The ground-state spin of Fe₆ as a sulfide-bridged prismane

All 6 sites are Fe²⁺ (s = 2). H = Σ J Sᵢ·Sⱼ over 12 bonds (model values, cm⁻¹):
J = 100 on 1–3, 1–5, 2–4, 2–6, 3–5, 4–6
J = 50 on 1–2, 1–6, 2–3, 3–4, 4–5, 5–6
Without diagonalizing, which total spin from 0 to 12 has the least energy E(S)? M is the total Sᶻ.

Bounds are rounded outwards (lower ones down, upper ones up). Differences and the percentage come from the printed bounds.

Lieb–Mattis fails on the loop 1–2–3–1, with its 3 antiferromagnetic bonds. A best collinear state turns 2, 5 down and frustrates 1–3, 1–6, 3–4, 4–6, for an energy −3600 + 2×1200 = −1200 and |M| = 4. Others tie with it at |M| = 0.

S(A) sums the spins on the sites A, and a ⊗ b → c gives the sizes of two spins and of their sum. In a coupled state Sᵢ acts as gᵢS(A) (projection theorem), with g = 1 at first. Joining A to B adds the energy K times the product S(A)·S(B), where K = Σ J gᵢgⱼ over the bonds between them:
  Align S(1,4) to 4: g = 1/2.
  Align S(2,5) to 4: g = 1/2.
  Align S(3,6) to 4: g = 1/2.
  S(1,4) with S(3,6), 4 ⊗ 4 → 4: product (20 − 20 − 20)/2 = −10, K = 2×100×(1/2)×(1/2) + 2×50×(1/2)×(1/2) = 75, energy −750; g scales by 1/2 and 1/2.
  S(1,3,4,6) with S(2,5), 4 ⊗ 4 → 0: product (0 − 20 − 20)/2 = −20, K = 4×50×(1/4)×(1/2) + 4×100×(1/4)×(1/2) = 75, energy −1500.
So min E ≤ −750 − 1500 = −2250, with S = 0. A matrix-product state certifies E(0) ≤ −2279.8. Any sector with a lower bound above that is out.

Split H − 300M into solvable pieces, whose minima add up to a lower bound. M′ is a piece's own M:
  12.5 S(1,2,3)² − 50M′ is least at spin 1: 12.5×2 − 50×1 = −25; likewise S(1,2,6)², S(1,5,6)², S(2,3,4)², S(3,4,5)² and S(4,5,6)²
  37.5 S(1,3,5)² − 150M′ is least at spin 1: 37.5×2 − 150×1 = −75; likewise S(2,4,6)²
Bonds in several pieces get their full J: 2×25 = 50 on 1–2; 75 + 25 = 100 on 1–3 (and bonds equivalent by symmetry). The pieces' fields total 150 + 3×50 = 300 on every site. Subtract the squares' s(s+1) terms, 2700. The sum is −6×25 − 2×75 − 2700 = −3000, so at M = S, E(S) ≥ −3000 + 300S. That reaches −2279.8 at S ≈ 2.40, and excludes S ≥ 3.

A moment bound minimizes ⟨H⟩ requiring only ⟨O†O⟩ ≥ 0 for spin polynomials O of a given degree (at degree 3, scalars and vectors on connected sites), and that S² acts as S(S+1) in the moments used. Optimality adds two facts about a sector's lowest state: ⟨[H, Sᵢ·Sⱼ×Sₖ]⟩ = 0, and ⟨[O, [H, O]]⟩ ≥ 0 for O = Σ c Sᵢ·Sⱼ. Certified bounds on E(S) (costs are for S = 0), with a dash where one wasn't run:
S | multiplets | degree 1 (3 moments, <0.1 s) ≥ | degree 2 (20, <0.1 s) ≥ | + optimality (20, <0.1 s) ≥ | + degree 3 (91, 2 s) ≥ | trial ≤
0 | 65 | −2700.1 | −2294.3 | −2293.8 | −2280.3 | −2279.8
1 | 180 | −2625.1 | −2218.8 | −2218.4 | −2205.3 | −2204.7
2 | 260 | −2475.1 | −2067.6 | – | – | –
The spins not listed are already excluded.

Degree 1 removes none; degree 2 removes S = 1 and 2. E(0) is enclosed to 0.5 cm⁻¹ (0.022% of 2279.8). So the ground state has S = 0. The lowest level of another spin lies between −2205.3 + 2279.8 = 74.5 and −2204.7 + 2280.3 = 75.6 cm⁻¹ higher.

Uncertified, symmetrized ⟨Sᵢ·Sⱼ⟩ at S = 0 in the last relaxation (trial state in brackets), for one bond of each symmetry class: −2.25 (−2.26) on 1–2, −2.67 (−2.67) on 1–3.